Binary alloy on the compressed body-centred tetragonal lattice, with V₁, V₂, V₃ and W

The infinite compressed body-centred tetragonal lattice consists of the integer points (x, y, z) with all three coordinates even or all odd, with metric R² = 2x² + 2y² + z². Each site has an occupation n = 0 or 1, and H = Σ V nᵢnⱼ + Σ W nᵢnⱼnₖ, counting each pair once, with couplings labelled by symmetry class. A solute atom has n = 1, and a host atom n = 0. W acts on every image of the triangle (0,0,0), (2,0,0), (1,1,1) (8 per site).

class | R² | example | pairs per site
1 | 4 | (0,0,0) to (0,0,2) | 1
2 | 5 | (0,0,0) to (1,1,1) | 4
3 | 8 | (0,0,0) to (2,0,0) | 2

Bound the least energy per site E₀ at each concentration θ from 0 to 1, for (V₁, V₂, V₃, W) = (20, 10, 3, 4), (12, 8, 3, −2), (12, 7, 3, −1), (3, 2, −1, 1) and (20, −3, −15, 4).

With spatial averages θ = ⟨n⟩, P = ⟨nᵢnⱼ⟩ and T = ⟨nᵢnⱼnₖ⟩, the energy per site is E = V₁P₁ + 4V₂P₂ + 2V₃P₃ + 8WT. An inequality that holds in every state of a small cluster can be averaged over all the cluster's symmetry images. That makes it a linear constraint on these moments in any configuration, periodic or not. Below, a, b, c, … are the values on a cluster's sites, in order, and brackets give the classes of their pairs. Coexisting domains of two structures attain the chord between their points (θ, E). Kanamori's method proves a chord to be E₀ by writing E minus the chord as a sum of nonnegative terms.

For (20, 10, 3, 4), E = 20P₁ + 40P₂ + 6P₃ + 32T. A search of periodic cells suggests these structures, with moments (θ, P₁, P₂, P₃, T):
I: the pure host; (0, 0, 0, 0, 0); E = 0
II: solute atoms only where x + y + z ≡ 0 mod 4 (4-site cell, space group I4/mmm); (1/4, 0, 0, 0, 0); E = 0
III: solute atoms only where z ≡ 0 mod 3 (3-site cell, space group I4/mmm); (1/3, 0, 0, 1/3, 0); E = 2
IV: solute atoms only where x + y + z ≡ 0, 1 mod 4 (4-site cell, space group I4₁/amd); (1/2, 0, 1/4, 0, 0); E = 10
V: host atoms only where x + y + z ≡ 0 mod 4 (4-site cell, space group I4/mmm); (3/4, 1/2, 1/2, 1/2, 1/4); E = 41
VI: the pure solute; (1, 1, 1, 1, 1); E = 98

Chord I–II is exact, as E = 20P₁ + 40P₂ + 6P₃ + 32T ≥ 0.
On the tetrahedron a (1,1,−1), b (0,0,0), c (2,0,0), d (1,1,1) [ad in class 1; ab, ac, bd, cd in 2; bc in 3], the integer N = a+b+c+d has ⟨N⟩ = 4θ and ⟨N²⟩ = 4θ + 2P₁ + 8P₂ + 2P₃, so (N−1)(N−2) ≥ 0 gives L₁ = 1 − 4θ + P₁ + 4P₂ + P₃ ≥ 0.
Chord II–III is exact, as E − (24θ − 6) = 6L₁ + 14P₁ + 16P₂ + 32T ≥ 0.
On the tetrahedron a (0,0,0), b (2,0,0), c (1,−1,1), d (1,1,1), add these lines, whose means follow the arrows:
  a + b + c + d → 4θ
  −2(ac + ad + bc + bd) → −8P₂
  −2(ab + cd) → −4P₃
  3(abc + abd + acd + bcd) → 12T
Over 2⁴ states the least sum is 0, so L₂ = θ − 2P₂ − P₃ + 3T ≥ 0.
Chord III–IV is exact, as E − (48θ − 14) = 14L₁ + 8L₂ + 6P₁ + 8T ≥ 0.
On (0,0,0), (2,0,0) [in class 3], L₃ = ⟨(1−a)(1−b)⟩ = 1 − 2θ + P₃ ≥ 0.
On (0,0,0), (0,0,2) [in class 1], L₄ = ⟨(1−a)(1−b)⟩ = 1 − 2θ + P₁ ≥ 0.
On the sites of L₁, N = a+b+c+d has ⟨N⟩ = 4θ and ⟨N²⟩ = 4θ + 2P₁ + 8P₂ + 2P₃, so (N−2)(N−3) ≥ 0 gives L₅ = 3 − 8θ + P₁ + 4P₂ + P₃ ≥ 0.
Chord IV–V is exact, as E − (124θ − 52) = (32/3)L₂ + (4/3)L₃ + (14/3)L₄ + (46/3)L₅ ≥ 0.
On (0,0,0), (1,1,1) [in class 2], L₆ = ⟨(1−a)(1−b)⟩ = 1 − 2θ + P₂ ≥ 0.
On (0,0,0), (2,0,0), (1,1,1) [ac, bc in class 2; abc in T], L₇ = ⟨c(1−a)(1−b)⟩ = θ − 2P₂ + T ≥ 0.
Chord V–VI is exact, as E − (228θ − 130) = 6L₃ + 20L₄ + 104L₆ + 32L₇ ≥ 0.

The formation energies E − 98θ are −49/2 (II), −92/3 (III), −39 (IV) and −65/2 (V). A linear program at fixed θ also bounds E₀, starting from the range that the one-site moment leaves each term alone (Fréchet's inequalities). The table gives its bound at the θ of II, III, IV and V as larger clusters are admitted, and the worst gap there, relative to the 21/2 by which IV beats a random arrangement with the same θ, which has E = 41/2.

θ | 1/4 | 1/3 | 1/2 | 3/4 | gap
each term alone (Fréchet) | 0 | 0 | 0 | 41 | 95%
plus L on ≤ 3 sites | 0 | 0 | 0 | 41 | 95%
plus L on ≤ 4 sites | 0 | 2 | 10 | 41 | 0

For (12, 8, 3, −2), E = 12P₁ + 32P₂ + 6P₃ − 16T. The candidates are:
I: θ = 0, E = 0
II: θ = 1/4, E = 0
III: θ = 1/3, E = 2
VII: solute atoms only where z ≡ 0, 1 mod 4 (4-site cell, space group P4/nmm); (1/2, 0, 1/4, 1/2, 1/4); E = 7
VIII: host atoms only where z ≡ 0 mod 3 (3-site cell, space group I4/mmm); (2/3, 1/3, 1/3, 2/3, 1/3); E = 40/3
VI: θ = 1, E = 34

On the sites of L₇, ⟨ac(1−b) + bc(1−a)⟩ = 2P₂ − 2T, so L₈ = P₂ − T ≥ 0.
Chord I–II is exact, as E = 16L₈ + 12P₁ + 16P₂ + 6P₃ ≥ 0.
On the tetrahedron a (1,1,−1), b (0,0,0), c (2,0,0), d (1,1,1) [ad in 1; ab, ac, bd, cd in 2; bc in 3; abc, bcd in T], L₉ = ⟨abd + acd(1−b) + (1−a)(1−b)(1−c)(1−d)⟩ = 1 − 4θ + P₁ + 4P₂ + P₃ − 2T ≥ 0.
Chord II–III is exact, as E − (24θ − 6) = 2L₁ + 8L₈ + 4L₉ + 6P₁ ≥ 0.
On (0,0,0), (1,1,1), (0,0,2) [ac in 1; ab, bc in 2], (a+b+c−1)(a+b+c−2) ≥ 0 gives L₁₀ = 1 − 3θ + P₁ + 2P₂ ≥ 0.
Chord III–VII is exact, as E − (30θ − 8) = 4L₈ + 6L₉ + 2L₁₀ + 4P₁ ≥ 0.
Chord VII–VIII is exact, as E − (38θ − 12) = 4L₄ + 4L₈ + 6L₉ + 2L₁₀ ≥ 0.
On (0,0,0), (2,0,0), (1,1,1) [ac, bc in 2; ab in 3; abc in T], L₁₁ = ⟨(1−a)(1−b)(1−c)⟩ = 1 − 3θ + 2P₂ + P₃ − T ≥ 0.
Chord VIII–VI is exact, as E − (62θ − 28) = 12L₄ + 10L₆ + 10L₈ + 6L₁₁ ≥ 0.
The formation energies E − 34θ are −17/2 (II), −28/3 (III), −10 (VII) and −28/3 (VIII).

For (12, 7, 3, −1), E = 12P₁ + 28P₂ + 6P₃ − 8T. The candidates are:
I: θ = 0, E = 0
II: θ = 1/4, E = 0
III: θ = 1/3, E = 2
IV: θ = 1/2, E = 7
VIII: θ = 2/3, E = 44/3
VI: θ = 1, E = 38

Chord I–II is exact, as E = 8L₈ + 12P₁ + 20P₂ + 6P₃ ≥ 0.
Chord II–III is exact, as E − (24θ − 6) = 4L₁ + 4L₈ + 2L₉ + 6P₁ ≥ 0.
Chord III–IV is exact, as E − (30θ − 8) = 2L₁ + 4L₉ + 2L₁₀ + 4P₁ ≥ 0.
Chord IV–VIII is exact, as E − (46θ − 16) = 4L₄ + 2L₅ + 4L₉ + 2L₁₀ ≥ 0.
Chord VIII–VI is exact, as E − (70θ − 32) = 12L₄ + 14L₆ + 2L₈ + 6L₁₁ ≥ 0.
The formation energies E − 38θ are −19/2 (II), −32/3 (III), −12 (IV) and −32/3 (VIII). At θ = 1/2 the linear program's bound, with Fréchet's inequalities always kept, drops from 7 to 13/2 without L₉. No other single L matters there.

For (3, 2, −1, 1), E = 3P₁ + 8P₂ − 2P₃ + 8T. The candidates are:
I: θ = 0, E = 0
III: θ = 1/3, E = −2/3
IX: solute atoms only where x ≡ 0 mod 2 (2-site cell, space group P4/mmm); (1/2, 1/2, 0, 1/2, 0); E = 1/2
V: θ = 3/4, E = 13/2
VI: θ = 1, E = 17

Chord I–III is exact, as E + 2θ = 2L₂ + 3P₁ + 12P₂ + 2T ≥ 0.
Chord III–IX is exact, as E − (7θ − 3) = 2L₂ + 3L₁₀ + 6P₂ + 2T ≥ 0.
On the sites of L₁₁, ⟨a(1−b)(1−c) + b(1−a)(1−c)⟩ = 2θ − 2P₂ − 2P₃ + 2T, so L₁₂ = θ − P₂ − P₃ + T ≥ 0.
Chord IX–V is exact, as E − (24θ − 23/2) = (3/2)L₂ + 3L₅ + (5/2)L₆ + (7/2)L₁₂ ≥ 0.
Chord V–VI is exact, as E − (42θ − 25) = 3L₄ + 22L₆ + 6L₇ + 2L₁₂ ≥ 0.
The formation energies E − 17θ are −19/3 (III), −8 (IX) and −25/4 (V).

For (20, −3, −15, 4), E = 20P₁ − 12P₂ − 30P₃ + 32T. The candidates are:
I: θ = 0, E = 0
III: θ = 1/3, E = −10
VII: θ = 1/2, E = −10
VIII: θ = 2/3, E = −20/3
V: θ = 3/4, E = −3
VI: θ = 1, E = 10

Chord I–III is exact, as E + 30θ = 30L₁₂ + 20P₁ + 18P₂ + 2T ≥ 0.
On the tetrahedron a (1,1,−1), b (0,0,0), c (2,0,0), d (1,1,1) [ad in 1; bc in 3; abc, bcd in T], L₁₃ = ⟨abcd + (1−a)(1−c)(1−d) + c(1−a)(1−b)(1−d)⟩ = 1 − 2θ + P₁ − P₃ + 2T ≥ 0.
Chord III–VII is exact, as E + 10 = 8L₁₀ + 28L₁₂ + 2L₁₃ + 10P₁ ≥ 0.
Chord VII–VIII is exact, as E − (20θ − 20) = 10L₄ + 8L₁₀ + 28L₁₂ + 2L₁₃ ≥ 0.
Chord VIII–V is exact, as E − (44θ − 36) = 18L₄ + 16L₆ + 28L₁₂ + 2L₁₃ ≥ 0.
Chord V–VI is exact, as E − (52θ − 42) = 20L₄ + 22L₆ + 2L₇ + 30L₁₂ ≥ 0.
The formation energies E − 10θ are −40/3 (III), −15 (VII), −40/3 (VIII) and −21/2 (V).

The searches whose results were kept took 0.2 s, with candidate clusters and inequalities already listed.